SU(2) electrons at fillings 1/3, 9/10 and 4/3 of the n = 1 Landau level, between two metal gates

Electrons with two degenerate flavours on the infinite plane are confined to the n = 1 Landau level, with ν particles per flux quantum. Lengths are in magnetic lengths ℓ, and energies in e²/ℓ. Metal planes lie at distance 2 on both sides. The pair potential is v(r) = Σⱼ (−1)ʲ/√(r² + 16j²), summed over all integers j, with transform v̂(k) = 2π tanh(2k)/k. The level's form factor is F = 1 − (1/2)x, with x = k². We bound ε, the least interaction energy per particle less the uniform mean field, over all flavour states, in this projected model.

Bounds are rounded outwards: lower ones and their terms down, and upper ones (the trial states' energies) up. Gaps and percentages come from the printed numbers.

The guiding centres Rⱼ have a structure factor s = ⟨|Σⱼ exp(ik·Rⱼ)|²⟩/N ≥ 0, averaged over angles and without the mean density's peak. Write x = k² and [f] = ∫s f exp(−x/2) dx. A particle has on average aₘ = 2ν − 2(−1)ᵐ + [Lₘ] ≥ 0 partners of relative angular momentum m, with Laguerre's Lₘ(x). Swapping a pair's flavours gives −(−1)ᵐ, so the SU(2) generators' structure factor, also nonnegative, has moments [Lₘ]′ = 3 − (3/2)aₘ for even m and −3 + (1/2)aₘ for odd m. Pairs of holes can't be negative in number either, so aₘ ≥ 12 − 12/ν for odd m and 4 − 4/ν for even m. With U = (1 − (1/2)x)² v̂/(4π), ε = ε₀ + [U]/2, where ε₀ = −½∫U exp(−x/2) dx = −0.32613, rounded down. Since s ≥ 0, any W ≤ U has [W] ≤ [U], and any Y ≥ 0 has [Y] ≥ 0. A certificate is a W whose moment the constraints bound from below. Interval arithmetic proves each inequality for all x > 0.

ν = 1/3.
W = 0.0985L₀ + 0.097L₂ + 0.013L₃ = 0.2085 − 0.233x + 0.136x²/2 − 0.013x³/6 ≤ U
Y = 0.001L₀ ≥ 0

x | 0.5 | 1 | 2.2 | 4 | 8.8 | 15
U | 0.3534 | 0.1205 | 0.0034 | 0.2498 | 1.948 | 5.454
W | 0.1087 | 0.0413 | 0.0019 | 0.2258 | 1.947 | 4.701
Y | 0.0010 | 0.0010 | 0.0010 | 0.0010 | 0.0010 | 0.0010

So [W] − [Y]′ = 0.362 − 0.417ν + 0.1a₀ + 0.097a₂ + 0.013a₃, and ε ≥ −0.32613 + 0.11150 = −0.21463.

ν = 9/10.
W = 0.06528L₀ − 0.000005L₁ + 0.065635L₂ − 0.000005L₃ − 0.000015L₄ + 0.000445L₅ = 0.131335 − 0.133415x + 0.06998x²/2 − 0.004385x³/6 + 0.00221x⁴/24 − 0.000445x⁵/120 ≤ U
Y = 0.00002L₀ − 0.00001L₁ + 0.00001L₂ − 0.00001L₃ + 0.00001L₄ − 0.00001L₅ = 0.00001 + 0.00003x − 0.00006x²/2 + 0.00007x³/6 − 0.00004x⁴/24 + 0.00001x⁵/120 ≥ 0

x | 0.5 | 1 | 1.4 | 2 | 4 | 7.5 | 10 | 16.7
U | 0.3534 | 0.1205 | 0.0374 | 0 | 0.2498 | 1.381 | 2.530 | 6.610
W | 0.0733 | 0.0323 | 0.0115 | −0.00003 | 0.1305 | 0.9939 | 2.115 | 6.603
Y | 0.00002 | 0.00002 | 0.00002 | 0.00002 | 0.0001 | 0.0002 | 0.0006 | 0.0251

So [W] − [Y]′ = 0.26072 − 0.26267ν + 0.06531a₀ + 0.06565a₂ + 0.00045a₅, and ε ≥ −0.32613 + 0.01215 = −0.31398.

ν = 4/3.
W = 0.091L₀ + 0.089L₂ + 0.008L₃ = 0.188 − 0.202x + 0.113x²/2 − 0.008x³/6 ≤ U

x | 0.5 | 1 | 2.1 | 4 | 7 | 12.7
U | 0.3534 | 0.1205 | 0.0009 | 0.2498 | 1.181 | 4.016
W | 0.1010 | 0.0412 | 0.0006 | 0.1987 | 1.085 | 4.004

So [W] ≥ 0.04666 + 0.091(a₀ − 1) + 0.089(a₂ − 1) + 0.008(a₃ − 3), and ε ≥ −0.32613 + 0.02333 = −0.30280.

Upper bounds come from Hartree–Fock states with full flavours and one partly filled. Uniform occupation f of a flavour gives its particles fε₀. One crystal with nearly the same aₘ as another is left out.

State | ν = 1/3 | ν = 9/10 | ν = 4/3
uniform occupation | −0.1087 | −0.2935 | −0.2717
stripes | −0.1723 (period 4.9) | −0.2988 (period 6.1) | −0.2876 (period 4.9)
triangular Wigner crystal | −0.1782 | −0.3003 (of holes) | −0.2891
triangular crystal of 2-particle bubbles | −0.1746 | – | −0.2882
triangular crystal of 3-particle bubbles | −0.1461 | – | −0.2811

Optimized lower bounds follow, first from the pair constraints up to a given m, and last with one group of them left out.

Constraints | ν = 1/3 | ν = 9/10 | ν = 4/3 | Time
s ≥ 0 alone | −0.3262 | −0.3262 | −0.3262 | –
m ≤ 1 | −0.3262 | −0.3262 | −0.3262 | 0.03 s
m ≤ 3 | −0.2123 | −0.3175 | −0.3027 | 0.1 s
m ≤ 5 | −0.2117 | −0.3139 | −0.3027 | 0.07 s
m ≤ 7 | −0.2114 | −0.3139 | −0.3027 | 0.1 s
m ≤ 11 | −0.2111 | −0.3139 | −0.3027 | 0.2 s
m ≤ 15 | −0.2110 | −0.3139 | −0.3026 | 0.2 s
m ≤ 19 | −0.2110 | −0.3139 | −0.3026 | 0.3 s
m ≤ 19 without aₘ ≥ 0 | −0.3262 | −0.3262 | −0.3026 | –
m ≤ 19 without the flavour channel | −0.2110 | −0.3139 | −0.3027 | –
m ≤ 19 without hole pairs | – | – | −0.3262 | –

With gaps relative to the best trial energy:
At ν = 1/3, −0.2110 ≤ ε ≤ −0.1782 (18%); at maximal polarization, the pair constraints of the one partly filled flavour give ε ≥ −0.2107.
At ν = 9/10, −0.3139 ≤ ε ≤ −0.3003 (4.5%); at maximal polarization, the pair constraints of the one partly filled flavour give ε ≥ −0.3006.
At ν = 4/3, −0.3026 ≤ ε ≤ −0.2891 (4.7%); at maximal polarization, the pair constraints of the one partly filled flavour give ε ≥ −0.2973.

The first amplitudes at the relaxations' optima are uncertified, and 0 means under 0.0005.

m | 0 | 1 | 2 | 3 | 4 | 5 | 6 | 7
pseudopotential Vₘ | 0.333 | 0.160 | 0.213 | 0.0940 | 0.0563 | 0.0370 | 0.0256 | 0.0183
ν = 1/3: aₘ with pair constraints | 0 | 0.08 | 0 | 0 | 0 | 5.24 | 0.85 | 0
in the best trial state | 0 | 0.28 | 0 | 1.40 | 0 | 2.08 | 0 | 1.52
ν = 9/10: aₘ with pair constraints | 0 | 3.55 | 0 | 2.24 | 3.17 | 0 | 1.30 | 5.66
in the best trial state | 0 | 3.56 | 0 | 3.56 | 0 | 3.56 | 0 | 3.56
ν = 4/3: aₘ with pair constraints | 1.00 | 4.18 | 1.00 | 3.00 | 2.78 | 4.01 | 1.00 | 3.88